Effective mass along ∇y from the ground state's density, in an orthorhombic lattice with space group Pba2

In the infinite continuum, H = −∇² + (∇²√ρ)/√ρ has ground state √ρ, where

ρ = 1 + 0.2 C₁ + 0.1 C₂ − 0.7 C₃ − 0.3 C₄
C₁ = cos z
C₂ = sin z
C₃ = cos x cos y cos z
C₄ = sin 2x sin y

The coordinates are the phases of the reciprocal basis vectors, in which ∇² = ∂x² + 1.5∂y² + 2∂z². For small k along ∇y the lowest band is φ|k|². Bound φ = m/m*, which is also a mean-field condensate's superfluid fraction at this density.

Bounds are rounded outwards (lower ones down, upper ones up). Percentages come from the printed numbers.

For periodic u, the state √ρ exp(iκ(y + u)) has energy κ²J, where J = ⟨ρ|∇(y + u)|²⟩ is a mean over the cell. The best u is exact to order κ², so φ = min J/1.5. Subdividing the cell proves 0.09 ≤ ρ ≤ 1.91, so φ ≥ 0.09. By Cauchy–Schwarz, any conserved current also gives a lower bound. A uniform one gives φ ≥ 1/⟨1/ρ⟩ ≥ 0.84, and straight streamlines (Leggett) the mean of each line's harmonic mean, φ ≥ 0.90. At fixed y, ρ averages to 1, so no u(y) improves on φ ≤ 1.

Any u has a residual r = ∇·ρ∇(y + u), and correcting it would lower J by exactly ⟨r (−∇·ρ∇)⁻¹ r⟩. Replacing ρ there by its extremes puts the minimum between J − R/0.09 and J − R/1.91, where R = ⟨r (−∇²)⁻¹ r⟩. These 16 waves are needed, with −∇²f = tf:

wave | t | mean square
f₁ = cos x sin y cos z | 4.5 | 1/8
f₂ = sin 2x cos y | 5.5 | 1/4
f₃ = cos x sin y | 2.5 | 1/4
f₄ = sin x cos z | 3 | 1/4
f₅ = sin 2y | 6 | 1/2
f₆ = sin 2x cos y sin z | 7.5 | 1/8
f₇ = sin 2x cos y cos z | 7.5 | 1/8
f₈ = sin x cos 2y cos z | 9 | 1/8
f₉ = cos 2x sin 2y | 10 | 1/4
f₁₀ = cos x sin y sin 2z | 10.5 | 1/8
f₁₁ = cos x sin y cos 2z | 10.5 | 1/8
f₁₂ = sin 3x cos z | 11 | 1/4
f₁₃ = sin 2y cos 2z | 14 | 1/4
f₁₄ = sin 3x cos 2y cos z | 17 | 1/8
f₁₅ = cos 2x sin 2y cos 2z | 18 | 1/8
f₁₆ = cos 4x sin 2y | 22 | 1/4

∇y·∇C₁ = 0, ∇y·∇C₂ = 0, ∇y·∇C₃ = −1.5 f₁ and ∇y·∇C₄ = 1.5 f₂. So u = 0 has r = 1.05 f₁ − 0.45 f₂ and R = 1.05²×(1/8)/4.5 + 0.45²×(1/4)/5.5 ≈ 0.03983, giving 0.704 ≤ φ ≤ 0.987, which gains nothing from below. Next vary u in f₁ and f₂.

−∇·(C₁∇f₁) = (5/4) f₃ + (13/4) f₁₁
−∇·(C₂∇f₁) = (13/4) f₁₀
−∇·(C₃∇f₁) = (3/8) f₅ + (5/8) f₉ + (7/8) f₁₃ + (9/8) f₁₅
−∇·(C₄∇f₁) = (1/4) f₄ − f₈ + (5/4) f₁₂ − 2 f₁₄
−∇·(C₁∇f₂) = (11/2) f₇
−∇·(C₂∇f₂) = (11/2) f₆
−∇·(C₃∇f₂) = (1/2) f₄ + (5/4) f₈ + (3/2) f₁₂ + (9/4) f₁₄
−∇·(C₄∇f₂) = (3/4) f₅ − (11/4) f₁₆

With coefficients c₁ and c₂, J = 1.5 − 0.2625 c₁ + 0.225 c₂ + 0.5625 c₁² + 1.375 c₂². Near its minimum, u = 0.23 f₁ − 0.08 f₂ has J ≈ 1.4602 and
r = 0.015 f₁ − 0.01 f₂ − 0.0575 f₃ − 0.01075 f₄ + 0.042375 f₅ + 0.044 f₆ + 0.088 f₇ − 0.139 f₈ + 0.100625 f₉ − 0.07475 f₁₀ − 0.1495 f₁₁ + 0.00225 f₁₂ + 0.140875 f₁₃ − 0.264 f₁₄ + 0.181125 f₁₅ + 0.066 f₁₆.
Then R ≈ 0.00266 (its largest parts being 19% from f₁₄, 13% from f₁₃ and 12% from f₃), so 0.953 ≤ φ ≤ 0.973. The best u has the symmetry of ∇y·∇ρ, and all such waves up to a cutoff give:

symmetrized waves in u | J/1.5 ≤ | φ ≥ | φ ≤ | width/(1 − φ) | time
7 with t ≤ 5.5 | 0.974 | 0.955 | 0.973 | 62% | 3 ms
18 with t ≤ 9 | 0.973 | 0.958 | 0.973 | 52% | 1 ms
42 with t ≤ 17 | 0.9716 | 0.9672 | 0.9714 | 14% | 4 ms
95 with t ≤ 28.5 | 0.97114 | 0.97025 | 0.97110 | 2.9% | 3 ms
210 with t ≤ 49.5 | 0.97102 | 0.97085 | 0.97102 | 0.59% | 19 ms
460 with t ≤ 82.5 | 0.970994 | 0.970966 | 0.970992 | 0.090% | 31 ms

So 1.029874 ≤ m*/m ≤ 1.029903. Second order in ρ − 1 gives 1 − 0.03983/1.5, which is provably too high, by about 8.5% of 1 − φ. Along ∇x, φ lies in [0.9676, 0.9677], so that direction is heavier. Along ∇z, φ lies in [0.9421, 0.9423], so that direction is heavier.

Changing the modulation gives:

ρ | second order | certified φ
1 + 0.1 C₁ + 0.05 C₂ − 0.35 C₃ − 0.15 C₄ | 0.9934 | [0.9932, 0.9933]
1 + 0.1 C₂ − 0.7 C₃ − 0.3 C₄ | 0.9734 | [0.9718, 0.9719]
1 + 0.2 C₁ − 0.7 C₃ − 0.3 C₄ | 0.9734 | [0.9710, 0.9711]
1 + 0.2 C₁ + 0.1 C₂ − 0.3 C₄ | 0.9939 | [0.9936, 0.9937]
1 + 0.2 C₁ + 0.1 C₂ − 0.7 C₃ | 0.9796 | [0.9779, 0.9780]